Band bottom of a tetragonal array of quantum dots with space group P4₂/nmc

A particle in the infinite continuum has H = −∇²/(4π²) + V. The cell is spanned by perpendicular vectors of lengths 1, 1 and 0.8. With centres in fractional coordinates, V = −15 in balls of radius 0.11 centred at (0, 1/4, 1/8), (0, 3/4, 7/8), (1/4, 0, 5/8), (1/4, 1/2, 5/8), (1/2, 1/4, 1/8), (1/2, 3/4, 7/8), (3/4, 0, 3/8) and (3/4, 1/2, 3/8); and V = 0 elsewhere. Bound its least energy E₀.

Bounds are rounded outwards (lower ones down, upper ones up), and each term in a sum's upper bound is rounded up. Percentage widths come from the printed numbers.

The balls fill f = 8×(4π/3)×0.11³/0.8 ≈ 0.055753 of the cell. So ⟨V⟩ ≈ −0.8363, its variance is σ² ≈ 11.845, and −15 ≤ E₀ ≤ −0.83. Wave vectors are listed in the reciprocal basis, so exp(2πi G·r) is periodic for integers G = (h, j, l), and |G|² = h² + j² + 1.5625l². The ground state is periodic, and every wave but the constant has kinetic energy t = |G|² ≥ 1. Temple's bound fails, since 1 − 15 doesn't exceed ⟨V⟩. Capping all those t at 1 lowers H to 1 + V minus the projector on the constant. So E is a lower bound if 1 + V − E is positive, with harmonic mean at least 1. At E = −14.06 that mean is 1/(0.055753/0.06 + 0.944247/15.06) ≈ 1.008.

The Fourier coefficients are V(G) = V f F S, where F = 3(sin x − x cos x)/x³ at x = 2π|G| × radius, and S is the mean of exp(−2πi G·r) over the centres. Let w sum |V(G)|² over a set of equivalent G, so that by Parseval the w total σ². Among the first shells, it vanishes for (1, 0, 0), (0, 0, 1), (1, 1, 0), (1, 1, 1), (2, 0, 0) and (2, 1, 0). Off the constant, H ≥ t − 15, so by the Schur complement any E below −14 with Σ w/(t − 15 − E) ≤ ⟨V⟩ − E is a lower bound. Try E = −14.01, with F and w calculated from unrounded values:

G | count | t | x | F | S | w | w/(t − 0.99) ≤
(1, 0, 1) | 8 | 2.5625 | 1.11 | 0.883 | 0.354 | 0.545 | 0.347
(2, 0, 1) | 8 | 5.5625 | 1.63 | 0.758 | 0.707 | 1.609 | 0.352

The remaining 9.69, or 82% of σ², has t ≥ 6.25 and adds at most 1.843. The total, 2.542, is under ⟨V⟩ − E ≥ 13.173, so E₀ ≥ −14.01, which beats −14.06.

In real space, cut out a ball of radius 0.203 around each dot, with a free (Neumann) wall, which can only lower the energy. These don't overlap, and H ≥ 0 between them. At E = −5.64 the radial solution sin(qr)/r has q ≈ 19.223, no node, and u′/u ≈ −20.71 at r = 0.11. The outer solution, with decay rate 14.922 and no slope at the wall, has the lower value −20.73 there. Joined, they make a positive u with Hu ≥ Eu, so E₀ ≥ −5.64, which is better than −14.01.

Now keep all waves below t = Λ, and write [g] for a function's matrix in them. Schur's bound subtracts ([V²] − [V]²)/(Λ − 15 − E) from [V]. Capping the kinetic energy at Λ replaces [V] by [1/(Λ + V − E)]⁻¹ − Λ + E, since a positive g is at least [1/g]⁻¹. Either way, E is a lower bound if t plus that matrix has no eigenvalue below E.

waves | Λ | Ritz (upper) | Schur | capped | width/(⟨V⟩ − E₀) | time
1 | 1 | −0.83 | −14.85 | −14.06 | 316% | 5 ms
19 | 3.56 | −1.03 | −13.55 | −11.76 | 256% | 7 ms
47 | 6.25 | −1.49 | −12.62 | −9.71 | 196% | 12 ms
153 | 13 | −3.19 | −9.66 | −6.88 | 88% | 47 ms
395 | 24.25 | −4.66 | −6.47 | −5.65 | 24% | 0.3 s
1011 | 45 | −5.02 | −5.37 | −5.31 | 6.9% | 2.6 s

So −5.31 ≤ E₀ ≤ −5.02. The table's percentages take ⟨V⟩ − E₀ as 4.1837. From 153 waves on, the width falls about as Λ^−2.0. The Ritz state has kinetic energy 5.5, and 70% of its weight in the balls, which fill 5.6%.

Second-order perturbation theory has Σw/t ≈ 0.213 + 0.289, plus at most 1.551. Its energy, in [−2.89, −1.33], is provably too high.

At other strengths:

V scaled by | ⟨V⟩ | capped, one wave | E₀ from 395 waves
−1 | 0.84 | 0.05 | [0.326, 0.357]
0.25 | −0.21 | −2.83 | [−0.325, −0.308]
1 | −0.84 | −14.06 | [−5.65, −4.66]
4 | −3.35 | −59.06 | [−48.0, −40.0]